Replacing an exponential by a rational function for a Yukawa well in three dimensions

(a) A particle in three dimensions has H = −∇² + V with V = r − 8e^(−r)/r (ħ²/2m = 1). E₀ is its lowest energy. Enclose E₀ using only rational arithmetic for the lower bound.
(b) As in (a), with V = r − 36e^(−r)/r.

Bounds are rounded outwards (lower ones down, upper ones up). Gaps and percentages come from the rounded numbers as printed.

(a) The ground state has no node, so work among radial states. Here ∇²ψ = ψ″ + 2ψ′/r, with weight r².

For real W(r), integrating ‖ψ′ + Wψ‖² by parts gives H = A†A + U, with A = d/dr + W and U = V + div W − W², where div W = W′ + 2W/r (it is enough to treat ψ that vanish near r = 0). As A†A ≥ 0, E₀ ≥ inf U, and a number lies under U if the difference can be written with no negative term. Cutting the series of e^r makes the well deeper, so V may be replaced by a rational function under it.

With V ≥ r − 8/(r + r²) and W = (7r + 8)/(2(r + 1)),
  div W − W² = −(49r³ + 84r² + 6r − 32)/(4r(r + 1)²)
  (r + 1)²(U + 49/5) = r³ − 9r²/20 − 2r/5 + 3/10 = (r − 2/3)²(r + 19/30) + r²/4 + 1/54 ≥ 0
so E₀ ≥ −49/5 = −9.8.

With V ≥ r − 8/(r + r² + r³/2) and W = (353r + 403)/(100(r + 1)),
  div W − W² = −(124609r³ + 213918r² + 16209r − 80600)/(10000r(r + 1)²)
  r(r + 1)²(r² + 2r + 2)(U + 145/16) = r⁶ + 376r⁵/625 − 7659r⁴/2500 + 139r³/1250 + 1506r²/625 − 623r/625 + 3/25 = (r − 1)²[(r − 1/4)²(r² + 73r/25 + 48/25) + 507r²/2000 + 207r/10000] + 227r⁵/1250 + r⁴/2500 ≥ 0
so E₀ ≥ −145/16 = −9.0625.

Upper bound. With the true V, ψ = e^(−ar) has ⟨H⟩ = a² + 3/(2a) − 8a(2a/(2a + 1))², least near a = 3.91. For a = 31/8, E₀ ≤ 961/64 + 12/31 − 31(31/35)² < −8.9164.

So −9.0625 ≤ E₀ ≤ −8.9164, a gap of 0.95% of the kinetic energy (15.3). Numerically (uncertified) E₀ ≈ −8.91924. On the same scale the lower bounds −9.8000 and −9.0625 miss it by 5.8% and 0.94%, and the upper by 0.019%.

(b) With V ≥ r − 36/(r + r²) and W = 9(19r + 20)/(10(r + 1)),
  div W − W² = −9(3249r³ + 6460r² + 2830r − 400)/(100r(r + 1)²)
  (r + 1)²(U + 2907/10) = r³ + 29r²/100 + r ≥ 0
so E₀ ≥ −2907/10 = −290.7.

With V ≥ r − 36/(r + r² + r³/2) and W = 36(r + 1)/(r² + 2r + 2),
  div W − W² = −36(35r³ + 68r² + 28r − 4)/(r(r² + 2r + 2)²)
  (r² + 2r + 2)²(U + 2901/10) = r⁵ + 2941r⁴/10 + 5842r³/5 + 5344r²/5 − 976r/5 + 42/5 = (r − 1/12)²(r³ + 4414r²/15 + 4608r/5 + 6048/5) + 23667r³/80 + 11617r²/1080 ≥ 0
so E₀ ≥ −2901/10 = −290.1.

Upper bound. With the true V, ψ = e^(−ar) has ⟨H⟩ = a² + 3/(2a) − 36a(2a/(2a + 1))², least near a = 18.0. For a = 18, E₀ ≤ 324 + 1/12 − 648(36/37)² < −289.362.

So −290.100 ≤ E₀ ≤ −289.362, a gap of 0.23% of the kinetic energy (323). Numerically (uncertified) E₀ ≈ −289.3647. On the same scale the lower bounds −290.700 and −290.100 miss it by 0.41% and 0.23%, and the upper by 0.00084%.